Sums of squares for a spin-½ chain of period two with XZZ, ZZ, X and Z terms

Each cell n ∈ ℤ has two spins ½, with Pauli matrices (Xₙ, Yₙ, Zₙ) and (X′ₙ, Y′ₙ, Z′ₙ), and

H = Σₙ [XₙZ′ₙZₙ₊₁ − Z′ₙZₙ₊₁ − 0.5 X′ₙ + Zₙ].

Bound the ground-state energy per cell, e, by writing H as a constant plus squares.

Bounds are rounded outwards (lower ones down, upper ones up). Gaps come from the printed numbers, unless stated otherwise.

Term by term, e ≥ −3.5. Anticommuting terms do better: (X₁Z′₁Z₂ + Z₁)² = 2 and (−Z′₁Z₂ − 0.5X′₁)² = 1.25, so e ≥ −√2 − √1.25 ≥ −2.533.

A square A†A has a nonnegative mean, and a Pauli string's lies in [−1, 1]. Write ≃ for equality once summed over translates.
A = 2 + Z₂ − Z′₁Z₂ + X₂Z′₂Z₃ has A†A = 7 − 2Z′₁ + 4Z₂ − 4Z′₁Z₂ + 4X₂Z′₂Z₃ ≃ 7 + 4Z₁ − 2Z′₁ − 4Z′₁Z₂ + 4X₁Z′₁Z₂.
B = 1 − X′₁ + iY′₁ has B†B = 3 − 2X′₁ + 2Z′₁.
The summand of H is then ≃ 0.25 A†A + 0.25 B†B − 2.5, so e ≥ −2.5.

A better choice:
C = 7 − 9X′₁ + 6iY′₁ − 3Z′₁Z₂ has C†C = 175 − 126X′₁ + 108Z′₁ − 36X′₁Z₂ − 42Z′₁Z₂.
D = 12 − 2iY′₁ + 6Z₂ − 5Z′₁Z₂ + 6X₂Z′₂Z₃ has D†D = 245 − 60Z′₁ + 144Z₂ + 20X′₁Z₂ − 120Z′₁Z₂ + 144X₂Z′₂Z₃ ≃ 245 + 144Z₁ − 60Z′₁ + 20X′₁Z₂ − 120Z′₁Z₂ + 144X₁Z′₁Z₂.
The summand of H is then ≃ 0.00386 C†C + 0.00694 D†D − 2.3758 + 0.00064 Z₁ − 0.01364 X′₁ − 0.00048 Z′₁ + 0.00016 X′₁Z₂ − 0.00508 Z′₁Z₂ + 0.00064 X₁Z′₁Z₂, so e ≥ −2.39644, after subtracting the sizes of the leftover strings.

Matrix-product states of bond dimension χ give e ≤ −2.34223 (χ = 2) and −2.34248 (χ = 4 to 32). From its unrounded means, the best has ⟨C†C⟩ = 2.24 and ⟨D†D⟩ = 5.13. With their weights these contribute 0.0086 + 0.0356 = 0.0442 to its excess of about 0.0540 over −2.39644, and the leftover strings the rest. The best product state found has −2.29674, which puts the correlation energy at about 0.04574. Gaps to −2.34248 below are fractions of that.

A semidefinite program finds the best squares built from all strings, of limited length, in a window of sites (ordered 1, 1′, 2, …), with leftover terms of H bounded by their size:

most factors | most sites spanned | window | strings | e ≥ | gap | time
1 | 1 | 4 | 13 | −3.119 | 17× | 0.02 s
1 | 1 | 12 | 37 | −3.119 | 17× | 0.04 s
2 | 2 | 4 | 40 | −2.373 | 67% | 0.04 s
2 | 2 | 10 | 112 | −2.3454 | 6.4% | 0.8 s
2 | 3 | 6 | 100 | −2.3437 | 2.7% | 0.4 s
3 | 3 | 4 | 112 | −2.363 | 45% | 0.2 s
3 | 3 | 6 | 208 | −2.34340 | 2.0% | 5 s
2 | 3 | 10 | 184 | −2.34267 | 0.42% | 7 s

So −2.34267 ≤ e ≤ −2.34248. The lower bound comes from the row (2, 3, 10), by a separate certificate that is not printed. The row (2, 3, 6) falls from −2.3437 to −2.3439 when the squares may not use Yₙ anywhere, −2.3438 without Z′ₙXₙ₊₁, −2.3438 without Xₙ and −2.3438 without Z′ₙYₙ₊₁. Dropping Zₙ, Z′ₙZₙ₊₁, Y′ₙZₙ₊₁ or Z′ₙ alone widens its unrounded gap by under 7%. Other strings, which it uses no more than these, were not tested.

uncertified mean | best row's optimum | trial state
XₙZ′ₙZₙ₊₁ | −0.391 | −0.390
Z′ₙZₙ₊₁ | 0.821 | 0.822
X′ₙ | 0.462 | 0.462
Zₙ | −0.899 | −0.899
Z′ₙ | −0.864 | −0.865
X′ₙZₙ₊₁ | −0.373 | −0.372